Ground-state phase diagram of the hard-core lattice gas on the ABC-stacked triangular lattice

The infinite ABC-stacked triangular lattice consists of the integer points (x, y, z) with x − y ≡ z mod 3, with metric R² = x² + xy + y² + 4z². Each site has an occupation n = 0 or 1, and H = Σ V nᵢnⱼ − Σ μ nᵢ, counting each pair once, with couplings labelled by symmetry class. No two particles may form a pair of class 1, 2, 3 or 4.

class | R² | example | pairs per site
1 | 3 | (0,0,0) to (1,1,0) | 3
2 | 5 | (0,0,0) to (1,0,1) | 3
3 | 8 | (0,0,0) to (0,2,1) | 3
4 | 9 | (0,0,0) to (3,0,0) | 3
5 | 11 | (0,0,0) to (2,1,1) | 6
6 | 12 | (0,0,0) to (2,2,0) | 3

Bound the ground-state energy per site, E₀, for all real V₅, V₆ and μ.

With spatial averages θ = ⟨n⟩ and P = ⟨nᵢnⱼ⟩, the energy per site is E = −μθ + 6V₅P₅ + 3V₆P₆. An inequality that holds in every state of a small cluster can be averaged over all the cluster's symmetry images. That makes it a linear constraint on these moments in any configuration, periodic or not. Below, a, b, c, … are the values on a cluster's sites, in order, and brackets give the classes of their pairs.

On the triangle a (0,0,0), b (−1,2,0), c (2,1,1) [ab excluded; ac, bc in class 5], the integer N = a+b−c has ⟨N⟩ = θ and ⟨N²⟩ = 3θ − 4P₅, so N(N−1) ≥ 0 gives L₁ = θ − 2P₅ ≥ 0.
On the 10-site cluster a (1,−1,−1), b (2,0,−1), c (1,−2,0), d (2,−1,0), e (3,0,0), f (−2,1,0), g (−1,2,0), k (0,3,0), l (−1,1,1), m (0,2,1), add these lines, whose means follow the arrows:
  c + d + e + f + g + k → 6θ
  −(af + ag + bg + bk + cl + dl + dm + em) → −8P₅
  −(ce + cg + df + dk + eg + fk) → −6P₆
Over 63 allowed states the least sum is 0, so L₂ = 3θ − 4P₅ − 3P₆ ≥ 0.
On a (2,−1,0), b (0,0,0), c (3,0,0), d (1,1,0), e (−1,2,0), f (2,2,0), g (0,3,0), k (1,0,1), l (2,1,1), m (0,2,1) [ab, ac, ad, ae, af, ak, al, bc, bd, be, bg, bk, bm, cd, cf, cg, ck, cl, de, df, dg, dk, dl, dm, ef, eg, ek, em, fg, fl, fm, gl, gm, kl, km, lm excluded; am, bl, cm, el, fk, gk in 5; ag, bf, ce in 6], N = a+b+c+d+e+f+g+k+l+m has ⟨N⟩ = 10θ and ⟨N²⟩ = 10θ + 12P₅ + 6P₆, so (N−1)(N−2) ≥ 0 gives L₃ = 1 − 10θ + 6P₅ + 3P₆ ≥ 0.
On a (2,−1,0), b (0,0,0), c (3,0,0), d (−1,2,0), e (2,2,0), f (0,3,0), g (2,−2,1), k (0,−1,1), l (3,−1,1), m (1,0,1), o (4,0,1), p (−1,1,1), r (2,1,1), s (0,2,1), t (3,2,1), u (1,3,1), v (1,−1,2), w (2,0,2), β (0,1,2), γ (3,1,2), ζ (1,2,2), add:
  −(p + u) − 2(g + k + o + t + v + γ) − 4(m + r + s + w + β + ζ) → −38θ
  2(gβ + kw + lβ + lζ + mγ + oζ + pw + pζ + rv + sv + sγ + tw + uw + uβ) − (ap + bl + cu + el) → 24P₅
  2(gs + kr + mt + os) − (lp + lu) → 6P₆
  2(gζ + kζ + oβ + tβ) − (au + bu + cp + ep) − 2(dl + fl) → 0, in a further class 7, with R² = 17
Over 347 allowed states the least sum is −4, so L₄ = 2 − 19θ + 12P₅ + 3P₆ ≥ 0.
On a (2,−1,0), b (0,0,0), c (3,0,0), d (1,1,0), e (−1,2,0), f (2,2,0), g (0,3,0), k (2,−2,1), l (0,−1,1), m (3,−1,1), o (1,0,1), p (4,0,1), r (−1,1,1), s (2,1,1), t (0,2,1), u (3,2,1), v (1,3,1), w (3,−2,2), β (1,−1,2), γ (4,−1,2), ζ (2,0,2), η (0,1,2), κ (3,1,2), ξ (1,2,2), add:
  −(a + b + c + d + f + k + p + r + v + β + ζ + η + κ + ξ) − 2(m + o + s + t) → −22θ
  ap + ar + at + bm + bs + ck + ct + cv + dk + dp + fm + fo + kη + mη + mξ + oκ + pξ + rζ + rξ + sβ + tβ + tκ + vζ + vη → 24P₅
  bf + kt + mr + mv + pt + βκ → 6P₆
  bp + fk + rκ + vβ − (eu + gl + lγ + uw) → 0, in a further class 8′, with R² = 20
Over 611 allowed states the least sum is −2, so L₅ = 1 − 11θ + 12P₅ + 3P₆ ≥ 0.

These, with the obvious P₅ ≥ 0 and P₆ ≥ 0, enclose a polytope with 7 vertices. As E is linear, its least value at a vertex bounds E₀ from below.

vertex | k with Lₖ = 0 | θ | P₅ | P₆ | E
I | 1, 2 | 0 | 0 | 0 | 0
II | 1, 2, 3, 4 | 1/6 | 1/12 | 1/18 | (3V₅ + V₆ − μ)/6
III | 1, 3 | 1/7 | 1/14 | 0 | (3V₅ − μ)/7
IV | 3, 4, 5 | 1/8 | 1/48 | 1/24 | (V₅ + V₆ − μ)/8
V | 2, 4, 5 | 1/8 | 0 | 1/8 | (3V₆ − μ)/8
VI | 3, 5 | 1/9 | 1/54 | 0 | (V₅ − μ)/9
VII | 5 | 1/11 | 0 | 0 | −μ/11

Periodic structures realize these:
I: the empty lattice.
II: particles only where 7x + 2y − z ≡ 0 mod 18 (6-site cell, space group P-1).
III: particles only where 2x − y ≡ 0 mod 7 (7-site cell, space group R-3).
IV: particles only where x − 2y + z ≡ 0 mod 8 (8-site cell, space group P-1).
V: particles only at (0,0,0), with periods (4,−2,0), (2,2,0), (2,0,2) (8-site cell, space group R-3m).
VI: particles only at (0,0,0), with periods (−1,3,−1), (4,−1,−1), (0,1,2) (9-site cell, space group P-1).
VII: particles only where x − 2y + z ≡ 0 mod 11 (11-site cell, space group P-1).

As all 7 are realized, the bound is always exact. A realized vertex is a ground state wherever no adjacent vertex (in brackets) is lower:
I: 3V₅ + V₆ ≥ μ (II), 3V₅ ≥ μ (III), 3V₆ ≥ μ (V), μ ≤ 0 (VII).
II: μ ≥ 3V₅ + V₆ (I), μ ≥ 3V₅ + 7V₆ (III), μ ≥ 9V₅ + V₆ (IV), 5V₆ + μ ≥ 12V₅ (V).
III: μ ≥ 3V₅ (I), 3V₅ + 7V₆ ≥ μ (II), μ ≥ 10V₅ (VI).
IV: 9V₅ + V₆ ≥ μ (II), 2V₆ ≥ V₅ (V), μ ≥ V₅ + 9V₆ (VI).
V: μ ≥ 3V₆ (I), 12V₅ ≥ 5V₆ + μ (II), V₅ ≥ 2V₆ (IV), μ ≥ 11V₆ (VII).
VI: 10V₅ ≥ μ (III), V₅ + 9V₆ ≥ μ (IV), 2μ ≥ 11V₅ (VII).
VII: μ ≥ 0 (I), 11V₆ ≥ μ (V), 11V₅ ≥ 2μ (VI).

The last table starts from the box in which each moment has its own range, and admits the Lₖ by cluster size. It counts the region's vertices and those that a structure realizes. The searches whose results were kept took 0.5 s, with candidate clusters and inequalities already listed.

inequalities | vertices | realized | relative volume
none | 8 | 1 | 4180
up to 3 sites | 6 | 1 | 1040
up to 10 sites | 5 | 3 | 1.10
up to 21 sites | 6 | 4 | 1.03
up to 24 sites | 7 | 7 | 1.00